Half molecule, half atom: a lower bound for masses 1, 1/2 and 1 and charges −1, −1 and 1

In the 3D continuum (ħ = 1), three particles with masses 1, 1/2 and 1 and charges −1, −1 and 1 have
H = p₁²/2 + p₂² + p₃²/2 + 1/r₁₂ − 1/r₁₃ − 1/r₂₃.
E is the bottom of the spectrum at zero total momentum, with no exchange symmetry imposed.

Final and intermediate bounds are rounded outwards (lower ones down, upper ones up), with their coefficients and those of P rounded in the safe direction. Gaps come from the printed bounds.

1. The split. H is the sum of a molecule with 1 and 2 fixed and an atom with 3 fixed, so E is at least the sum of their lowest energies:
H′ = p₃²/2 + 0.48(1.05/r₁₂ − 1/r₁₃ − 1/r₂₃),
H″ = p₁²/2 + p₂² + 0.496/r₁₂ − 0.52/r₁₃ − 0.52/r₂₃.
By scaling, H′ is at least 0.48² times the least value of ε + 1.05/R, where ε is the lowest level of h = −∇²/2 − 1/r₁ − 1/r₂ with centres R apart.

2. The molecule at a few distances. Put ξ = (r₁ + r₂)/R, η = (r₂ − r₁)/R, x = η² and ψ = (ξ + c)^σ·e^(−pξ)P(x), with σ = 2R/(2p) − 1. Then hψ/ψ + 2p²/R² = (GP/P − f)/(2r₁r₂), where y = 1/(ξ + c),
f = σ[2pc + σ + 1 − 2(p(c² − 1) + cσ)y + (σ − 1)(c² − 1)y²] and GP = (1 − x)(p²P − 2P′ − 4xP″) + 4xP′.
By Barta's inequality, P > 0 and GP ≥ P·max f prove that h is at least −2p²/R². P comes from the power series, and a polynomial is nonnegative on [0, 1] if its coefficients' running sums are.
R = 1.5, p = 1.19: σ = 3/2.38 − 1 ≈ 0.26050, and c = 0.9 gives f ≤ 0.887 − 0.004y + 0.037y² ≤ 0.896 for 0 < y ≤ 1/1.9. P = 1 + 0.26x + 0.02x² has GP − 0.896P = 0.0001 + 0.039126x + 0.042216x² − 0.028322x³ ≥ 0. So R²ε ≥ −2.8322.
R = 3.7, p = 2.38: σ = 7.4/4.76 − 1 ≈ 0.55462, and c = 0.895 gives f ≤ 3.226 − 0.025y + 0.050y² ≤ 3.227 for 0 < y ≤ 1/1.895. P = 1 + 1.218x + 0.384x² + 0.057x³ has GP − 3.227P = 0.0014 + 0.0043532x + 0.0067224x² + 0.3578022x³ − 0.3228708x⁴ ≥ 0. So R²ε ≥ −11.3288.
R = 8.5, p = 4.78: σ = 17/9.56 − 1 ≈ 0.77824, and c = 0.9 gives f ≤ 8.080 + 0.324y + 0.033y² ≤ 8.260 for 0 < y ≤ 1/1.9. P = 1 + 7.29x + 10.6x² + 6.67x³ + 2.41x⁴ has GP − 8.260P = 0.0084 + 0.041036x − 0.027796x² + 0.291588x³ + 56.279216x⁴ − 55.064644x⁵ ≥ 0. So R²ε ≥ −45.6968.

3. Between them. R²ε is concave, since in units of R the operator R²h is linear in R. So it lies above its chords, and for U = ε + 1.05/R:
R ≤ 0.75: the united atom gives R²ε ≥ −2R², and U ≥ −0.6.
0.75 to 1.5: R²ε ≥ 0.582 − 2.277R, so U ≥ 0.582/R² − 1.227/R ≥ −0.647, with the minimum at R ≈ 0.949.
1.5 to 3.7: R²ε ≥ 2.962 − 3.863R, so U ≥ 2.962/R² − 2.813/R ≥ −0.668, with the minimum at R ≈ 2.11.
3.7 to 8.5: R²ε ≥ 15.163 − 7.16R, so U ≥ 15.163/R² − 6.11/R ≥ −0.616, with the minimum at R ≈ 4.96.
R ≥ 8.5: ε rises with R (Lieb and Simon), so U ≥ −45.6968/8.5² ≥ −0.633.
So H′ ≥ −0.48²·0.668 ≥ −0.1540.

4. The atom. Without 0.496/r₁₂ the ground state is exp(−0.52r₁₃ − 0.26r₂₃), at −0.1352 − 0.0676 = −0.2028, and the next level is 0.0507 higher. The bare ground state has ⟨r₁₂⟩ = 3/1.04 + 3/0.52 − (3·0.52² + 7·0.52·0.26 + 3·0.26²)/(2·0.78³) ≤ 6.589, so by Cauchy–Schwarz 0.496/r₁₂ is at least 0.496/6.589 times its projector. That lifts this one state and leaves the next level where it is.
H″ ≥ −0.2028 + min(0.496/6.589, 0.0507) = −0.1521. Together, E ≥ −0.1540 − 0.1521 = −0.3061.

5. Bazley's bound on the whole of H. With p₃² dropped, the bare state exp(−r₁₃ − r₂₃/2) has ⟨r₁₂⟩ = 185/54, and the same projection gives E ≥ −3/4 + min(1/(185/54), 3/16) = −0.5625.

6. A trial state. Any state's mean energy bounds E from above. Put r₁₂ = x + y, r₁₃ = x + z, r₂₃ = y + z, with volume r₁₂r₁₃r₂₃ dx dy dz. For the weight exp(−αx − βy − γz), let Π = αβγ. In units of 1/Π³, the overlap (the integral of 1) is 2(α + β + γ)(αβ + αγ + βγ) − 4Π, and the integral of 1/r₁₂ is 2α²β² + (α + β + γ)Π. By parts, ψ = e^(−F) has ⟨p²⟩ = ⟨∇²F⟩/2. Take ψ = exp(−6r₁₃ − r₂₃/2).
ψ² has (α, β, γ) = (12, 1, 13), Π = 156 and overlap 2·26·181 − 4·156 = 8788. 1/r₁₂ gives 2·12² + 4056 = 4344, 1/r₁₃ gives 2·156² + 4056 = 52728 and 1/r₂₃ gives 2·13² + 4056 = 4394.
Then p₁² gives 6·52728 = 316368, p₂² gives (1/2)·4394 = 2197 and p₃² gives 6·52728 + (1/2)·4394 = 318565. The kinetic energy is (1/2)·316368 + 2197 + (1/2)·318565 = 639327/2 and the net attraction is −4344 + 52728 + 4394 = 52778.
Multiplying the exponents by λ gives ⟨H⟩ ≤ 36.375λ² − 6.0056λ. At λ ≈ 0.08255, E ≤ −6.0056²/(4·36.375) ≤ −0.2478. That fails to prove binding: an atom with the other particle far away does better, E ≤ −1/4 = −0.25.

Result: −0.3061 ≤ E ≤ −0.25. Relative to the separate atom's binding, 0.25, the gaps are 22.4% (molecule plus atom) and 125% (Bazley).

Second case. Three particles with masses 1, 1/2 and 1 and charges −1, −1 and 5/4 have
H = p₁²/2 + p₂² + p₃²/2 + 1/r₁₂ − 5/(4r₁₃) − 5/(4r₂₃).

1. The split.
H′ = p₃²/2 + 0.575(1.05/r₁₂ − 1/r₁₃ − 1/r₂₃),
H″ = p₁²/2 + p₂² + 0.39625/r₁₂ − 0.675/r₁₃ − 0.675/r₂₃.
By scaling, H′ is at least 0.575² times the least value of ε + 1.05/R, where ε is the lowest level of h = −∇²/2 − 1/r₁ − 1/r₂ with centres R apart.

2. The molecule at a few distances.
R = 1.2, p = 0.997: σ = 2.4/1.994 − 1 ≈ 0.20361, and c = 0.92 gives f ≤ 0.6186 − 0.0139y + 0.0250y² ≤ 0.6186 for 0 < y ≤ 1/1.92. P = 1 + 0.187x has GP − 0.6186P = 0.001409 + 0.198192483x − 0.185879683x² ≥ 0. So R²ε ≥ −1.988018.
R = 2.5, p = 1.77: σ = 5/3.54 − 1 ≈ 0.41243, and c = 0.9 gives f ≤ 1.897 − 0.028y + 0.047y² ≤ 1.897 for 0 < y ≤ 1/1.9. P = 1 + 0.617x + 0.111x² has GP − 1.897P = 0.0019 − 0.0003497x + 0.4241856x² − 0.3477519x³ ≥ 0. So R²ε ≥ −6.2658.
R = 4.8, p = 2.93: σ = 9.6/5.86 − 1 ≈ 0.63823, and c = 0.9 gives f ≤ 4.412 − 0.022y + 0.044y² ≤ 4.413 for 0 < y ≤ 1/1.9. P = 1 + 2.08x + 1.04x² + 0.24x³ has GP − 4.413P = 0.0119 + 0.092652x + 0.082184x² + 2.15296x³ − 2.060376x⁴ ≥ 0. So R²ε ≥ −17.1698.
R = 8.9, p = 4.94: σ = 17.8/9.88 − 1 ≈ 0.80162, and c = 0.92 gives f ≤ 8.731 + 0.035y + 0.025y² ≤ 8.757 for 0 < y ≤ 1/1.92. P = 1 + 7.823x + 12.07x² + 7.981x³ + 2.956x⁴ + 0.714x⁵ has GP − 8.757P = 0.0006 + 0.0977518x − 0.0849008x² − 0.0099374x³ + 0.058218x⁴ + 17.5746308x⁵ − 17.4241704x⁶ ≥ 0. So R²ε ≥ −48.8072.

3. Between them.
R ≤ 0.75: the united atom gives R²ε ≥ −2R², and U ≥ −0.6.
0.75 to 1.2: R²ε ≥ 0.313 − 1.918R, so U ≥ 0.313/R² − 0.868/R ≥ −0.601, with the minimum at R = 0.75.
1.2 to 2.5: R²ε ≥ 1.961 − 3.291R, so U ≥ 1.961/R² − 2.241/R ≥ −0.641, with the minimum at R ≈ 1.75.
2.5 to 4.8: R²ε ≥ 5.586 − 4.741R, so U ≥ 5.586/R² − 3.691/R ≥ −0.610, with the minimum at R ≈ 3.03.
4.8 to 8.9: R²ε ≥ 19.871 − 7.717R, so U ≥ 19.871/R² − 6.667/R ≥ −0.560, with the minimum at R ≈ 5.96.
R ≥ 8.9: ε rises with R (Lieb and Simon), so U ≥ −48.8072/8.9² ≥ −0.617.
So H′ ≥ −0.575²·0.641 ≥ −0.2120.

4. The atom. Without 0.39625/r₁₂ the ground state is exp(−0.675r₁₃ − 0.3375r₂₃), at −0.2278125 − 729/6400 = −0.34171875, and the next level is 2187/25600 higher. The bare ground state has ⟨r₁₂⟩ = 3/1.35 + 3/0.675 − (3·0.675² + 7·0.675·0.3375 + 3·0.3375²)/(2·1.0125³) ≤ 5.076, so by Cauchy–Schwarz 0.39625/r₁₂ is at least 0.39625/5.076 times its projector.
H″ ≥ −0.34171875 + min(0.39625/5.076, 2187/25600) ≥ −0.2637. Together, E ≥ −0.2120 − 0.2637 = −0.4757.

5. Bazley's bound on the whole of H. With p₃² dropped, the bare state exp(−5r₁₃/4 − 5r₂₃/8) has ⟨r₁₂⟩ = 74/27, and the same projection gives E ≥ −75/64 + min(1/(74/27), 75/256) = −225/256 ≥ −0.8790.

6. A trial state. Take ψ = exp(−2r₁₃ − r₂₃/2).
ψ² has (α, β, γ) = (4, 1, 5), Π = 20 and overlap 2·10·29 − 4·20 = 500. 1/r₁₂ gives 2·4² + 200 = 232, 1/r₁₃ gives 2·20² + 200 = 1000 and 1/r₂₃ gives 2·5² + 200 = 250.
Then p₁² gives 2·1000 = 2000, p₂² gives (1/2)·250 = 125 and p₃² gives 2·1000 + (1/2)·250 = 2125. The kinetic energy is (1/2)·2000 + 125 + (1/2)·2125 = 4375/2 and the net attraction is −232 + (5/4)·1000 + (5/4)·250 = 2661/2.
Multiplying the exponents by λ gives ⟨H⟩ ≤ 4.375λ² − 2.661λ. At λ ≈ 0.3041, E ≤ −2.661²/(4·4.375) ≤ −0.4046.

Result: −0.4757 ≤ E ≤ −0.4046. Relative to the trial state's total binding, 0.4046, the gaps are 17.6% (molecule plus atom) and 117% (Bazley). A large basis gives −0.4122 (uncertified), 0.0635 above the lower bound and 0.0076 below the upper.